Bounds on the lowest ²E₁′ and ⁴A₂′ levels of three electrons on five charges 3/2 (regular pentagon, R = 1.5 bohr)

Three electrons move in the continuum around fixed point charges: X(1), X(2), X(3), X(4) and X(5) go round a regular pentagon of side R, where R = 1.5. In atomic units Ĥ = h₁ + h₂ + h₃ + 1/r₁₂ + 1/r₁₃ + 1/r₂₃, with h = −∇²/2 − (3/2)/r_X(1) − (3/2)/r_X(2) − (3/2)/r_X(3) − (3/2)/r_X(4) − (3/2)/r_X(5). Energies omit the Coulomb energy among the centres, 5·(9/4)/1.5 + 5·(9/4)/2.427 ≈ 12.135. The point group is D5h, with X(1) at (1.28, 0, 0) and the others placed by symmetry. In each of the sectors ²E₁′ (transforming like x) and ⁴A₂′, the levels are E₀ ≤ E₁ ≤ …, with each multiplet counted once. Enclose E₀.

Bounds are rounded outwards (lower ones and ρ down, upper ones up). Percentage gaps come from the printed numbers.

The simplest bound unites the centres. With the hydrogen-like g_A = −∇²/2 − 7.5/r_A, h = (1/5)g_X(1) + (1/5)g_X(2) + (1/5)g_X(3) + (1/5)g_X(4) + (1/5)g_X(5), so dropping the repulsion and filling each g's shells gives at least −63.28125 for doublets (1s² 2s) and −42.1875 for quartets (1s 2s 2p). The states of h below −1.52 are counted by the eigenvalues above 1 of its Birman–Schwinger kernel. Expanding that in 1425 Sturmians, with a bound on the rest, shows that eigenvalue number 24 is at most 0.965, so there are only 23: 4×a₁′ + 3×e₁′ + 3×e₂′ + 3×a₂″ + e₁″ + e₂″. Gaussian orbitals |i⟩ approximate those, and e₁″ + 2×a₁′ + e₁′ + e₂′ more allow for correlation. Bounds on their residuals prove h ≥ Σ eᵢ|i⟩⟨i| − 1.52(1 − P), where P projects on all 31. These are the main ones used below, with their radius about the centre of charge and their e:

orbital | √⟨r²⟩ | e
1a₁′ | 1.24 | −5.010
1e₁′ | 1.46 | −4.282
1e₂′ | 1.67 | −3.313
1a₂″ | 1.65 | −3.121
2a₁′ | 1.9 | −2.772
2e₁′ | 2.7 | −2.137

Without repulsion a configuration has its bare energy, the sum of its e. Bazley's projection restores part of the repulsion: by Cauchy–Schwarz, 1/r₁₂ is at least the operator that is (Q r₁₂ Q)⁻¹ on a set Q of orbital pairs and 0 elsewhere. One use of it is to split Ĥ into pairs, as half the sum of hᵢ + hⱼ + 2/rᵢⱼ. Each term is then above −8.298 (³E₁′) as a triplet and −8.716 (¹A₁′) as a singlet. That gives (3/4)(−8.298 − 8.716) ≥ −12.761 for doublets, which have on average 3/2 pairs of each kind, and (3/2)(−8.298) ≥ −12.447 for quartets, whose three pairs are all triplets. With the three projected repulsions kept together, a state with an electron outside P is only known to lie above the other two electrons' bound plus that electron's −1.52. That is a ceiling on the bounds, at −9.324 − 1.52 = −10.844 for doublets and −8.784 − 1.52 = −10.304 for quartets. With all pairs in Q, the sectors with the lowest bounds are:

sector | lowest configuration | bare | configurations | E₀ ≥
²E₁′ | (1a₁′)² 1e₁′ | −5.010 − 5.010 − 4.282 = −14.302 | 1066 | −12.452
²E₂′ | 1a₁′ (1e₁′)² | −5.010 − 4.282 − 4.282 = −13.574 | 1060 | −11.862
²A₁′ | 1a₁′ (1e₁′)² | −5.010 − 4.282 − 4.282 = −13.574 | 598 | −11.725
²A₂′ | 1a₁′ (1e₁′)² | −5.010 − 4.282 − 4.282 = −13.574 | 474 | −11.596
²A₂″ | (1a₁′)² 1a₂″ | −5.010 − 5.010 − 3.121 = −13.141 | 521 | −11.381
⁴A₂′ | 1a₁′ (1e₁′)² | −5.010 − 4.282 − 4.282 = −13.574 | 248 | −12.016
⁴E₂′ | 1a₁′ 1e₁′ 1e₂′ | −5.010 − 4.282 − 3.313 = −12.605 | 464 | −11.133
⁴E₁′ | 1a₁′ 1e₁′ 1e₂′ | −5.010 − 4.282 − 3.313 = −12.605 | 468 | −11.031
⁴E₁″ | 1a₁′ 1e₁′ 1a₂″ | −5.010 − 4.282 − 3.121 = −12.413 | 433 | −10.881
⁴A₁″ | (1e₁′)² 1a₂″ | −4.282 − 4.282 − 3.121 = −11.685 | 211 | ceiling

The next bare energies in ²E₁′ are (1e₁′)³ at −12.846, 1a₁′ 1e₁′ 1e₂′ at −12.605 and (1a₁′)² 2e₁′ at −12.157. The next bare energies in ⁴A₂′ are 1a₁′ (1e₂′)² at −11.636, 1a₁′ 1e₁′ 2e₁′ at −11.429 and (1e₁′)² 2a₁′ at −11.336. With Q limited to pairs of the lowest orbitals (90 s in all), the ceiling and the first two levels' bounds are:

orbitals | ²E₁′ ceiling | E₀ ≥ | E₁ ≥ | ⁴A₂′ ceiling | E₀ ≥ | E₁ ≥
3 | −10.888 | −12.578 | −12.135 | −10.341 | −12.122 | −11.638
5 | −10.885 | −12.539 | −11.585 | −10.332 | −12.080 | −10.950
6 | −10.881 | −12.536 | −11.585 | −10.332 | −12.080 | −10.950
9 | −10.863 | −12.506 | −11.481 | −10.318 | −12.060 | −10.936
14 | −10.858 | −12.487 | −11.207 | −10.313 | −12.042 | −10.412
23 | −10.854 | −12.478 | −11.197 | −10.311 | −12.035 | ceiling
26 | −10.850 | −12.471 | −11.193 | −10.310 | −12.033 | ceiling
31 | −10.844 | −12.452 | −11.170 | −10.304 | −12.016 | ceiling

For a normalized ψ of K symmetrized correlated Gaussians, λ = ⟨Ĥ⟩ is an upper bound and r = (Ĥ − λ)ψ is the residual. If λ < ρ ≤ E₁, then (Ĥ − E₀)(Ĥ − ρ) ≥ 0, which gives Temple's E₀ ≥ λ − ‖r‖²/(ρ − λ). Even with half its kinetic energy, h is certified to stay above −6.4. So with T the electrons' kinetic energy and any s > 0, Ĥ + c ≥ (T + s)/2 for c = 19.2 + s/2. Dividing the product by Ĥ + c discounts the residual's short wavelengths, and gives the weighted bound E₀ ≥ λ − μ(ρ + c)/(ρ − λ) for a certified μ ≥ 2⟨r|(T + s)⁻¹|r⟩. Both norms are rounded up far enough to cover the rounding of λ.

²E₁′ has ρ = −11.17, s = 5 and c = 21.7:

K | λ | ‖r‖² | μ | Temple's bound | weighted bound | seconds
2 | −12.199 | 5.15 | 0.246 | −17.21 | −14.717 | 0.2
4 | −12.284 | 4.06 | 0.144 | −15.93 | −13.646 | 0.6
8 | −12.339 | 2.61 | 0.0829 | −14.58 | −13.086 | 1.6
16 | −12.380 | 2.30 | 0.0380 | −14.29 | −12.711 | 4.8
32 | −12.395 | 1.49 | 0.0137 | −13.62 | −12.513 | 16
64 | −12.4006 | 0.709 | 0.00431 | −12.977 | −12.4375 | 67
128 | −12.4022 | 0.484 | 0.00118 | −12.795 | −12.4123 | 300

In the last row ρ − λ = 1.2322, so the weighted bound subtracts 0.00118·10.53/1.2322 ≤ 0.0101.

⁴A₂′ has ρ = −10.304, s = 5 and c = 21.7:

K | λ | ‖r‖² | μ | Temple's bound | weighted bound | seconds
1 | −11.781 | 6.23 | 0.314 | −16.00 | −14.204 | 0.1
2 | −11.906 | 4.66 | 0.127 | −14.82 | −12.810 | 0.2
4 | −11.954 | 3.78 | 0.0666 | −14.25 | −12.414 | 0.5
8 | −11.982 | 2.41 | 0.0228 | −13.42 | −12.137 | 1.9
16 | −11.9910 | 1.40 | 0.00758 | −12.821 | −12.0423 | 4.8
32 | −11.9941 | 0.690 | 0.00199 | −12.403 | −12.0076 | 23
64 | −11.99488 | 0.410 | 0.000482 | −12.238 | −11.99813 | 86

In the last row ρ − λ = 1.69088, so the weighted bound subtracts 0.000482·11.396/1.69088 ≤ 0.00325.

Here are the lower bounds together. In brackets is each one's gap to the best upper bound, relative to the ionization energy (the ion's ground energy, from a separate trial function, less this level's upper bound: −9.304 + 12.402 = 3.098 for ²E₁′) and the mean electron repulsion (1.523 for ⁴A₂′).

method | ²E₁′ | ⁴A₂′
united centres | −63.282 (1642%) | −42.188 (1982%)
bare | −14.302 (61%) | −13.574 (104%)
pairs | −12.761 (12%) | −12.447 (30%)
Bazley, 31 orbitals | −12.452 (1.6%) | −12.016 (1.4%)
Temple | −12.795 (13%) | −12.238 (16%)
weighted | −12.4123 (0.33%) | −11.99813 (0.21%)
E₀ ∈ | [−12.4123, −12.4022] | [−11.99813, −11.99488]

⁴A₂′ − ²E₁′ is in [0.40407, 0.41742], and the first row whose bound on ⁴A₂′ proves that order is "Bazley, 31 orbitals". Adding at least 12.135 for the centres puts ²E₁′ above −0.278, at least 3.097 above separated centres with one 1s electron on a charge 3/2, one 1s electron on another charge 3/2 and one 1s electron on another charge 3/2 (−9/8 − 9/8 − 9/8 = −3.375). Adding at least 12.135 for the centres puts ⁴A₂′ above 0.136, at least 3.511 above separated centres with one 1s electron on a charge 3/2, one 1s electron on another charge 3/2 and one 1s electron on another charge 3/2. The lowest doublet is ²E₁′, as the same methods give ²E₂′ ≥ −11.862, ²A₁′ ≥ −11.725, ²A₂′ ≥ −11.596 and at least −11.381 in every other sector. The lowest quartet is ⁴A₂′, as the same methods give ⁴E₂′ ≥ −11.133, ⁴E₁′ ≥ −11.031, ⁴E₁″ ≥ −10.881 and at least −10.304 in every other sector. The last trial functions have these means, which are not bounds (Σ runs over the electrons or their pairs, and equivalent centres are averaged):

state | kinetic energy | r₁₂ | Σ1/rᵢⱼ | Σ1/r_X(1)
²E₁′ | 3.779 | 2.04 | 1.764 | 2.393
⁴A₂′ | 4.488 | 2.20 | 1.523 | 2.401